Bazley's bounds for a two-electron quantum dot, with screened Coulomb repulsion

Two electrons in ℝ² have H = ½(p₁² + p₂² + r₁² + r₂²) + V in oscillator units, with V = 8/(0.25r + r³) at distance r. E is the lowest level with relative angular momentum 2 (a singlet) and an unexcited centre of mass.

Bounds are rounded outwards (lower ones down, upper ones up). Gaps come from the printed numbers.

Write the state as f(r) times the free r² exp(−r²/4). On f, H = 4 + K + V, and means ⟨…⟩ have the weight r⁵ exp(−r²/2). Here Krᵏ = k rᵏ − k(k + 4) rᵏ⁻², so Kr² = −12 + 2r² and Kr⁴ = −32r² + 4r⁴. ⟨Krᵏ⟩ = 0 and ⟨r⟩ = μ = (15/8)√(π/2) ≈ 2.349964 give ⟨r²⟩ = 6, ⟨r³⟩ = 7μ, ⟨r⁴⟩ = 48, ⟨r⁵⟩ = 63μ, ⟨r⁶⟩ = 480, ⟨r⁷⟩ = 693μ, ⟨r⁸⟩ = 5760, ⟨r⁹⟩ = 9009μ and ⟨r¹¹⟩ = 135135μ.

K has eigenfunctions f₀ = 1, f₁ = 1 − (1/6)r² and f₂ = 1 − (1/3)r² + (1/48)r⁴, at 0, 2 and 4, and ⟨f₁²⟩ = ⟨1 − (1/3)r² + (1/36)r⁴⟩ = 1 − 2 + 4/3 = 1/3 and ⟨f₂²⟩ = ⟨1 − (2/3)r² + (11/72)r⁴ − (1/72)r⁶ + (1/2304)r⁸⟩ = 1 − 4 + 22/3 − 20/3 + 5/2 = 1/6. If P projects on the first n, Schwarz's inequality gives Bazley's V ≥ P(PV⁻¹P)⁻¹P. K plus this smaller operator is an n × n matrix with all other levels untouched, so its levels are lower bounds. V⁻¹ = (0.25r + r³)/8 needs
⟨f₀|0.25r + r³|f₀⟩ = ⟨(1/4)r + r³⟩ = (1/4)μ + 7μ = (29/4)μ
⟨f₀|0.25r + r³|f₁⟩ = ⟨(1/4)r + (23/24)r³ − (1/6)r⁵⟩ = (1/4)μ + (161/24)μ − (21/2)μ = −(85/24)μ
⟨f₁|0.25r + r³|f₁⟩ = ⟨(1/4)r + (11/12)r³ − (47/144)r⁵ + (1/36)r⁷⟩ = (1/4)μ + (77/12)μ − (329/16)μ + (77/4)μ = (257/48)μ
⟨f₀|0.25r + r³|f₂⟩ = ⟨(1/4)r + (11/12)r³ − (21/64)r⁵ + (1/48)r⁷⟩ = (1/4)μ + (77/12)μ − (1323/64)μ + (231/16)μ = (83/192)μ
⟨f₁|0.25r + r³|f₂⟩ = ⟨(1/4)r + (7/8)r³ − (277/576)r⁵ + (29/384)r⁷ − (1/288)r⁹⟩ = (1/4)μ + (49/8)μ − (1939/64)μ + (6699/128)μ − (1001/32)μ = −(367/128)μ
⟨f₂|0.25r + r³|f₂⟩ = ⟨(1/4)r + (5/6)r³ − (181/288)r⁵ + (43/288)r⁷ − (127/9216)r⁹ + (1/2304)r¹¹⟩ = (13711/3072)μ.
Normalized, V⁻¹ ≈ [[2.130, −1.802, 0.3110], [−1.802, 4.718, −3.573], [0.3110, −3.573, 7.866]], which is inverted before rounding.
n = 1 gives the level 8/((29/4)μ) ≈ 0.470 < 2, so E − 4 ≥ 0.469.
For n = 2, inverting and adding K gives [[0.6937, 0.2649], [0.2649, 2.3131]], with lowest eigenvalue 1.5034 − √(0.8097² + 0.2649²) ≈ 0.651 < 4, so E − 4 ≥ 0.651.
For n = 3, inverting and adding K gives [[0.815, 0.437, 0.166], [0.437, 2.558, 0.236], [0.166, 0.236, 4.228]], with lowest eigenvalue 0.708 < 6, so E − 4 ≥ 0.708.

Rayleigh–Ritz in the same functions gives upper bounds. Here are the bounds on E − 4, with gaps relative to V's shift of this level, about 0.746.
n | lower | upper | gap
1 | 0.469 | 1.078 | 82%
2 | 0.651 | 0.778 | 17%
4 | 0.728 | 0.750 | 2.9%
8 | 0.7441 | 0.7461 | 0.27%
16 | 0.745739 | 0.745822 | 0.011%
32 | 0.7458141 | 0.7458154 | 0.00017%
Even functions miss the cusp f′(0)/f(0) = 32/5. Inner projections and Rayleigh–Ritz on 12 powers of r, odd ones included (60 ms), give 0.745815182 ≤ E − 4 ≤ 0.745815267. Altogether 4.745815182 ≤ E ≤ 4.745815267.